The hyperfine ground state of a trapped electron with 42 nuclei

A spin 1/2, S₁, has H = Σ A S₁·I (model values, MHz) with 6 × ¹⁹F (I = 1/2, A = 40), 6 × ³⁵Cl (I = 3/2, A = 30), 6 × ³⁵Cl (I = 3/2, A = 8) and 24 × ²³Na (I = 3/2, A = 6). Bound the lowest energy E₀.

Bounds are rounded outwards (lower ones down, upper ones up), term by term in the sums for δ. Errors come from the printed bounds.

E₀ is at least the sum of the minima of H's parts, and for spins a ≤ b a dot product lies between −a(b+1) and ab. Nucleus by nucleus, E₀ ≥ −6×40×(1/2)×(1/2 + 1) − 6×30×(1/2)×(3/2 + 1) − 6×8×(1/2)×(3/2 + 1) − 24×6×(1/2)×(3/2 + 1) = −645.

Call the groups' total spins S₂ to S₅. A star of bonds has no sign problem, so by Perron–Frobenius the ground state has each at its largest size, K = 6×1/2 = 3 for S₂, 6×3/2 = 9 for S₃, 6×3/2 = 9 for S₄ and 24×3/2 = 36 for S₅. Lieb–Mattis gives its total spin, S = |3 + 9 + 9 + 36 − 1/2| = 113/2. The collinear state gives E₀ ≤ −(1/2)×(40×3 + 30×9 + 8×9 + 6×36) = −339, and group by group E₀ ≥ −40×(1/2)×(3 + 1) − 30×(1/2)×(9 + 1) − 8×(1/2)×(9 + 1) − 6×(1/2)×(36 + 1) = −381.

Slice the couplings into nested layers, each with one coupling to a sum of spins S(…):
  10 S₁·S₂ ≥ −10×(1/2)×(3 + 1) = −20
  22 S₁·S(2,3) ≥ −22×(1/2)×(12 + 1) = −143
  2 S₁·S(2,3,4) ≥ −2×(1/2)×(21 + 1) = −22
  6 S₁·S(2,3,4,5) ≥ −6×(1/2)×(57 + 1) = −174
So E₀ ≥ −359.

For spin 1/2 and A > 0 the ground state has every group up and the central spin down, mixed with single flip-flops. Its energy is −ΣAK/2 − δ, where the secular equation reads δ = Σ A²K/(2ΣAK + 2δ − A). Here 2ΣAK = 1356 and A²K = 40²×3 = 4800, 30²×9 = 8100, 8²×9 = 576, 6²×36 = 1296. The right side falls with δ, so upper and lower bounds alternate, starting from half the largest A:
  δ ≤ 20 gives δ ≥ 4800/1356 + 8100/1366 + 576/1388 + 1296/1390 ≥ 3.53 + 5.92 + 0.41 + 0.93 = 10.79
  δ ≥ 10.79 gives δ ≤ 4800/1337.58 + 8100/1347.58 + 576/1369.58 + 1296/1371.58 ≤ 3.59 + 6.02 + 0.43 + 0.95 = 10.99
  δ ≤ 10.99 gives δ ≥ 4800/1337.98 + 8100/1347.98 + 576/1369.98 + 1296/1371.98 ≥ 3.587 + 6.008 + 0.42 + 0.944 = 10.959
  δ ≥ 10.959 gives δ ≤ 4800/1337.918 + 8100/1347.918 + 576/1369.918 + 1296/1371.918 ≤ 3.588 + 6.01 + 0.421 + 0.945 = 10.964
So E₀ ≥ −(1356/4 + 10.964) = −349.964, and E₀ ≤ −349.959.

From above, couple spins of sizes a and b to c (a ⊗ b → c), step by step. In a coupled state Sᵢ acts as gᵢS(X) (projection theorem), with g = 1 at first. Joining X to Y adds the energy G times the product S(X)·S(Y), where G = Σ A gᵢgⱼ over the bonds between them:
  Align S(2,3,4) to 21: g = 1/7 for spin 3 and 3/7 for spin 9.
  S₁ with S(2,3,4), 1/2 ⊗ 21 → 41/2: product (440.75 − 0.75 − 462)/2 = −11, G = 40×(1/7) + 30×(3/7) + 8×(3/7) = 22, energy −242; g scales by (0.75 − 11)/440.75 = −1/43 and 44/43.
  S(1,2,3,4) with S₅, 41/2 ⊗ 36 → 113/2: product (3248.75 − 440.75 − 1332)/2 = 738, G = 6×(−1/43) = −6/43, energy −4428/43.
So E₀ ≤ −242 − 4428/43 = −14834/43, with S = 113/2.

Diagonalizing 5 states certifies −349.9621 ≤ E₀ ≤ −349.9620 MHz. Measured from the upper end, and relative to the 10.962 that it gains below the collinear state, the errors are 2691% for nuclei, 283% for groups, 82% for layers, 0.018% for δ's lower bound on E₀ and 45% for the coupled state. At total Sᶻ = 113/2, ⟨Sᶻ⟩ ≈ −0.484 for S₁, 2.995 for S₂, 8.991 for S₃, 8.999 for S₄ and 35.999 for S₅.